Which solvable potential comes closest to a string-breaking potential for bottomonium?

In the continuum in three dimensions, H = −0.2∇² + V(r), in GeV and GeV⁻¹, for two quarks of mass 5, with V(r) = −0.5/r + (1 − e^(−0.2r)). With n radial nodes, bound the levels (n = 0, ℓ = 3), (n = 1, ℓ = 2), (n = 2, ℓ = 1) and (n = 3, ℓ = 0) by pointwise comparison with solvable potentials. Errors, in brackets, are relative to the binding energy below V(∞) = 1.

Bounds are rounded outwards (lower ones down, upper ones up). Errors and the gap come from the printed numbers.

Let U be V plus the centrifugal term. If U − W ≥ c everywhere, min–max puts each level above c plus W's level, and U − W ≤ c puts it below. Each c is proved in interval arithmetic, for rounded parameters. Only some of the forms tried are listed. On each side the last is the best, leaving aside any that barely improves on a simpler one. Errors are measured from the middle of the node count's interval.

For n = 0, ℓ = 3, U = −0.5/r + (1 − e^(−0.2r)) + 2.4/r², and a validated node count gives 0.64386 < E < 0.64387.
- The Coulomb form, W = 0.2[s(s − 1)/r² − b/r], has the level 0.2[−b²/(2n + 2s)²]. With s = 4 and b = 8.84: W = 2.4/r² − 1.768/r and U − W ≥ 0.8654, tightest at r ≈ 3.6. Adding 0.2[−(8.84/8)²] ≈ −0.2442 gives E ≥ 0.621 (6.4%).
- The Pöschl–Teller form, W = 0.2[α²s(s − 1)/sinh²(αr) − α²b(b + 1) sech²(αr)], has the level 0.2[−α²(b − s − 2n)²] if b > s + 2n. With α = 0.22, s = 3.4 and b = 7.53: W = 0.0789888/sinh²(0.22r) − 0.621755112 sech²(0.22r) and U − W ≥ 0.80709, tightest at r ≈ 2.5 and 4.8. Adding 0.2[−(0.22·4.13)²] ≈ −0.16511 gives E ≥ 0.6419 (0.55%).
- From below, the search found no gain from moving s away from 4 in the Coulomb form.
- Pöschl–Teller, with α = 0.18, s = 4 and b = 11.3: W = 0.07776/sinh²(0.18r) − 0.9006552 sech²(0.18r) and U − W ≤ 1.0073, tightest at r ≈ 3.9. Adding 0.2[−(0.18·7.3)²] ≈ −0.3453 gives E ≤ 0.662 (5.1%).
- Kratzer, with s = 6.05 and b = 19.4: W = 6.1105/r² − 3.88/r and U − W ≤ 1.16668, tightest at r ≈ 3.3 and 11. Adding 0.2[−(19.4/12.1)²] ≈ −0.51412 gives E ≤ 0.6526 (2.5%).
- The trigonometric Rosen–Morse form, W = 0.2[s(s − 1)α²/sin²(αr) − bα cot(αr)], has the level 0.2[−b²/(2n + 2s)² + α²(n + s)²] inside a wall at π/α. With α = 0.17, s = 4.89 and b = 11.1: W = 0.109947738/sin²(0.17r) − 0.3774 cot(0.17r) and U − W ≤ 0.76488, tightest at r ≈ 2.7 and 4.9. Adding 0.2[0.8313² − (11.1/9.78)²] ≈ −0.11942 gives E ≤ 0.6455 (0.46%).
The gap is 1.0%. This is how far the two best curves lie from U:
r | 2 | 2.8 | 3.9 | 5.2 | 6.7
probability inside r | 2% | 14% | 50% | 85% | 98%
Pöschl–Teller, below | 0.00530 | 0.00034 | 0.00089 | 0.00035 | 0.00920
trigonometric Rosen–Morse, above | 0.00692 | 0.00012 | 0.00066 | 0.00015 | 0.00728

For n = 1, ℓ = 2, U = −0.5/r + (1 − e^(−0.2r)) + 1.2/r², and a validated node count gives 0.68818 < E < 0.68819.
- Coulomb, with s = 3 and b = 8.81: W = 1.2/r² − 1.762/r and U − W ≥ 0.8638, tightest at r ≈ 3.6. Adding 0.2[−(8.81/8)²] ≈ −0.2426 gives E ≥ 0.621 (22%).
- Pöschl–Teller, with α = 0.23, s = 2.42 and b = 7.72: W = 0.036357112/sinh²(0.23r) − 0.712228672 sech²(0.23r) and U − W ≥ 0.79682, tightest at r ≈ 1.7 and 5.5. Adding 0.2[−(0.23·3.3)²] ≈ −0.11522 gives E ≥ 0.6816 (2.1%).
- Pöschl–Teller, with α = 0.17, s = 3 and b = 11.8: W = 0.03468/sinh²(0.17r) − 0.8730112 sech²(0.17r) and U − W ≤ 1.0045, tightest at r ≈ 4.2 and ∞. Adding 0.2[−(0.17·6.8)²] ≈ −0.2673 gives E ≤ 0.738 (16%).
- Kratzer, with s = 5.21 and b = 18.3: W = 4.38682/r² − 3.66/r and U − W ≤ 1.151, tightest at r ≈ 2.8 and 12. Adding 0.2[−(18.3/12.42)²] ≈ −0.4342 gives E ≤ 0.717 (9.2%).
- Trigonometric Rosen–Morse, with α = 0.19, s = 3.76 and b = 9.29: W = 0.074926272/sin²(0.19r) − 0.35302 cot(0.19r) and U − W ≤ 0.72069, tightest at r ≈ 1.8 and 5.7. Adding 0.2[0.9044² − (9.29/9.52)²] ≈ −0.02687 gives E ≤ 0.6939 (1.8%).

For n = 2, ℓ = 1, U = −0.5/r + (1 − e^(−0.2r)) + 0.4/r², and a validated node count gives 0.7285 < E < 0.7286.
- Coulomb, with s = 2 and b = 8.81: W = 0.4/r² − 1.762/r and U − W ≥ 0.8638, tightest at r ≈ 3.6. Adding 0.2[−(8.81/8)²] ≈ −0.2426 gives E ≥ 0.621 (40%).
- Pöschl–Teller, with α = 0.25, s = 1.43 and b = 7.88: W = 0.00768625/sinh²(0.25r) − 0.87468 sech²(0.25r) and U − W ≥ 0.7829, tightest at r ≈ 0.99 and 6.0. Adding 0.2[−(0.25·2.45)²] ≈ −0.0750 gives E ≥ 0.707 (7.9%).
- Pöschl–Teller, with α = 0.15, s = 2 and b = 12.7: W = 0.009/sinh²(0.15r) − 0.782955 sech²(0.15r) and U − W ≤ 1.0025, tightest at r ≈ 5.3 and ∞. Adding 0.2[−(0.15·6.7)²] ≈ −0.2020 gives E ≤ 0.801 (27%).
- Kratzer, with s = 4.43 and b = 17: W = 3.03898/r² − 3.4/r and U − W ≤ 1.1332, tightest at r ≈ 2.4 and 13. Adding 0.2[−(17/12.86)²] ≈ −0.3495 gives E ≤ 0.784 (20%).
- Trigonometric Rosen–Morse, with α = 0.2, s = 2.7 and b = 7.85: W = 0.03672/sin²(0.2r) − 0.314 cot(0.2r) and U − W ≤ 0.7079, tightest at r ≈ 1.2 and 6.5. Adding 0.2[0.94² − (7.85/9.4)²] ≈ 0.0372 gives E ≤ 0.746 (6.4%).

For n = 3, ℓ = 0, U = −0.5/r + (1 − e^(−0.2r)), and a validated node count gives 0.7607 < E < 0.7608.
- Coulomb, with s = 1 and b = 8.81: W = −1.762/r and U − W ≥ 0.8638, tightest at r ≈ 3.6. Adding 0.2[−(8.81/8)²] ≈ −0.2426 gives E ≥ 0.621 (58%).
- Pöschl–Teller, with α = 0.39, s = 0.58 and b = 7.5: W = −0.007410312/sinh²(0.39r) − 1.939275 sech²(0.39r) and U − W ≥ 0.6798, tightest at r ≈ 0.19 and 5.4. Adding 0.2[−(0.39·0.92)²] ≈ −0.0257 gives E ≥ 0.654 (45%).
- Pöschl–Teller, with α = 0.15, s = 1 and b = 12.7: W = −0.782955 sech²(0.15r) and U − W ≤ 1, tightest at r ≈ 5.3 and ∞. Adding 0.2[−(0.15·5.7)²] ≈ −0.1462 gives E ≤ 0.854 (39%).
- Kratzer, with s = 3.86 and b = 15.9: W = 2.20792/r² − 3.18/r and U − W ≤ 1.1194, tightest at r ≈ 2.1 and 14. Adding 0.2[−(15.9/13.72)²] ≈ −0.2686 gives E ≤ 0.851 (38%).
- Trigonometric Rosen–Morse, with α = 0.21, s = 1.64 and b = 6.04: W = 0.009257472/sin²(0.21r) − 0.25368 cot(0.21r) and U − W ≤ 0.6999, tightest at r ≈ 0.65 and 7.5. Adding 0.2[0.9744² − (6.04/9.28)²] ≈ 0.1052 gives E ≤ 0.806 (19%).

By these comparisons, the step from (n = 0, ℓ = 3) up to (n = 1, ℓ = 2) is between 0.036 and 0.052, which proves their order.